Density-matrix conditions for a seven-site cluster with 12 bonds in the extended Hubbard model

The seven sites have one orbital each, and the 12 bonds are 1–2–3–4–5–6, 1–4, 1–5, 1–7, 2–4, 2–6, 2–7 and 3–7. The Hamiltonian is H = −t Σ hᵢⱼ + U Σ nᵢ↑nᵢ↓ + V Σ (nᵢ − 1)(nⱼ − 1), where hᵢⱼ = Σσ (c†ᵢσ cⱼσ + h.c.) hops along a bond. Here t = 1, U = 4 and V = 1.5 on the bonds, so energies are in units of t.

We bound E₀, the lowest energy of this finite lattice model with seven electrons and any spin, by minimizing ⟨H⟩ under conditions that every two-electron density matrix obeys. The dual solutions are verified in interval arithmetic.

Bounds are rounded outwards (lower ones down, upper ones up, after a tiny safety margin that can shift even round values). Gaps, gains and their percentages come from the printed numbers.

The one-electron levels are −3.634, −1.092, −0.285, 0, 0.801, 2 and 2.210, so seven free electrons leave an open shell, with one in the orbital at 0. The best determinant found gives E₀ ≤ −5.256 and a Lanczos vector of spin 1/2 over 1225 determinants gives E₀ ≤ −6.056, a correlation energy of 0.800.

Averaged over spin rotations and the symmetry (1↔4, 3↔7), the one- and two-electron density matrices have 365 distinct entries, which fix ⟨H⟩ and are tied by ⟨Σnᵢ⟩ = 7 and ⟨c†c(Σnᵢ − 7)⟩ = 0. Condition D asks for ⟨A†A⟩ ≥ 0 for every combination A of products cc, which gives blocks of 28 singlet and 21 triplet pairs. Alone, it lets all 21 electron pairs take the ground state of two electrons with the one-body terms divided by 6, after the products of charges are expanded. That energy is at least −2.3317 for a singlet and −2.2732 for a triplet, so E₀ ≥ 18 + 21×(−2.3317) = −30.9657. This puts 4.50 electrons in one orbital.

Q does the same for c†c†, and G for c†c less a constant, with 49 charge and 49 spin operators. T1 and T2 ask for ⟨A†A + AA†⟩ ≥ 0 with A made of ccc or of c†cc, in which three-electron terms cancel; T2 has 343 spin-½ and 147 spin-3/2 operators. Symmetry splits the blocks further.

conditions | largest block | seconds | E₀ ≥ | gap/correlation energy
DQ | 18 | 0.07 | −18.001 | 1493%
DG | 29 | 0.1 | −6.664 | 76%
DQG | 29 | 0.2 | −6.563 | 63%
DQG + T1 | 60 | 0.4 | −6.359 | 38%
DQG + T2 terms within a bond | 47 | 0.2 | −6.563 | 63%
DQG + T2 terms on any two sites | 77 | 0.4 | −6.542 | 61%
DQG + T1 + T2 | 185 | 3.7 | −6.277 | 28%
DQG at Sᶻ = ½, without the spin average | 57 | 1.7 | −6.450 | 49%

The optima found violate the missing conditions by these lowest eigenvalues, for A with a unit vector of coefficients over distinct products of spin orbitals.

optimum | Q (singlet, triplet) | G (charge, spin) | T1 (spin ½, 3/2) | T2 (spin ½, 3/2)
D | −2.3, −2.3 | −7.4, −11 | −2.3, −2.3 | −11, −11
DQ | imposed | −2.5, −1.5 | −0.50, −0.50 | −2.5, −1.5
DG | −0.19, −0.0050 | imposed | −0.21, −0.018 | −0.21, −0.036
DQG | imposed | imposed | −0.048, −0.019 | −0.059, −0.038
DQG + T1 | imposed | imposed | imposed | −0.021, −0.016

A most violated T2 operator at the DQG optimum has 2%, 55% and 43% of its weight on one, two and three sites. Of the 0.286 that T1 and T2 gain together, T1 alone brings 71% and T2 within bonds 0%. Taking one block out of DQG lowers its unrounded bound by 7.479 for G's charge block, 0.209 for G's spin block, 0.099 for Q's singlets, 0.053 for D's triplets, 0.036 for D's singlets and 0.003 for Q's triplets. Some of the uncertified optimal moments compare with the symmetry-averaged trial state's as follows.

moment | DQ | DQG | all five | trial state
⟨n₁⟩ | 1.000 | 1.025 | 1.026 | 1.019
⟨n₂⟩ | 1.000 | 0.864 | 0.854 | 0.885
⟨n₃⟩ | 1.000 | 1.005 | 1.002 | 0.967
⟨n₅⟩ | 1.000 | 0.940 | 0.933 | 0.875
⟨n₆⟩ | 1.000 | 1.137 | 1.156 | 1.268
⟨n₁↑n₁↓⟩ | 0.000 | 0.143 | 0.165 | 0.181
⟨n₂↑n₂↓⟩ | 0.000 | 0.101 | 0.118 | 0.141
⟨n₃↑n₃↓⟩ | 0.000 | 0.131 | 0.146 | 0.145
⟨n₅↑n₅↓⟩ | 0.000 | 0.125 | 0.141 | 0.129
⟨n₆↑n₆↓⟩ | 0.000 | 0.204 | 0.232 | 0.336
⟨h₁₂⟩ | 0.000 | 0.226 | 0.232 | 0.062
⟨h₁₄⟩ | 0.000 | 0.596 | 0.619 | 0.940
⟨h₁₅⟩ | 0.000 | 0.901 | 0.889 | 0.926
⟨h₁₇⟩ | 0.000 | 0.880 | 0.879 | 0.722
⟨h₂₃⟩ | 0.000 | 0.903 | 0.896 | 0.853
⟨S₁·S₂⟩ | 0.000 | 0.002 | 0.0002 | −0.003
⟨S₁·S₄⟩ | 0.000 | −0.072 | −0.072 | −0.125
⟨S₁·S₅⟩ | 0.000 | −0.167 | −0.143 | −0.133
⟨S₁·S₇⟩ | 0.000 | −0.155 | −0.151 | −0.057
natural occupation 3 | 1.000 | 1.487 | 1.503 | 1.859
natural occupation 4 | 1.000 | 1.326 | 1.313 | 0.996
natural occupation 5 | 1.000 | 0.168 | 0.187 | 0.129

As the electron number N varies, the first three rungs give these lower bounds.

N | best determinant | trial spin | E₀ ≤ | DQ | DG | DQG | last gap/correlation energy
3 | −3.608 | 1/2 | −3.778 | −4.125 | −3.814 | −3.807 | 17%
4 | −6.088 | 0 | −6.522 | −8.094 | −6.569 | −6.566 | 10%
5 | −6.971 | 1/2 | −7.571 | −11.838 | −7.777 | −7.774 | 34%
6 | −6.959 | 1 | −7.496 | −15.321 | −7.893 | −7.886 | 73%
7 | −5.256 | 1/2 | −6.056 | −18.001 | −6.664 | −6.563 | 63%
8 | −2.872 | 0 | −3.678 | −11.629 | −4.041 | −3.931 | 31%
9 | 1.448 | 1/2 | 0.772 | −3.882 | 0.291 | 0.532 | 36%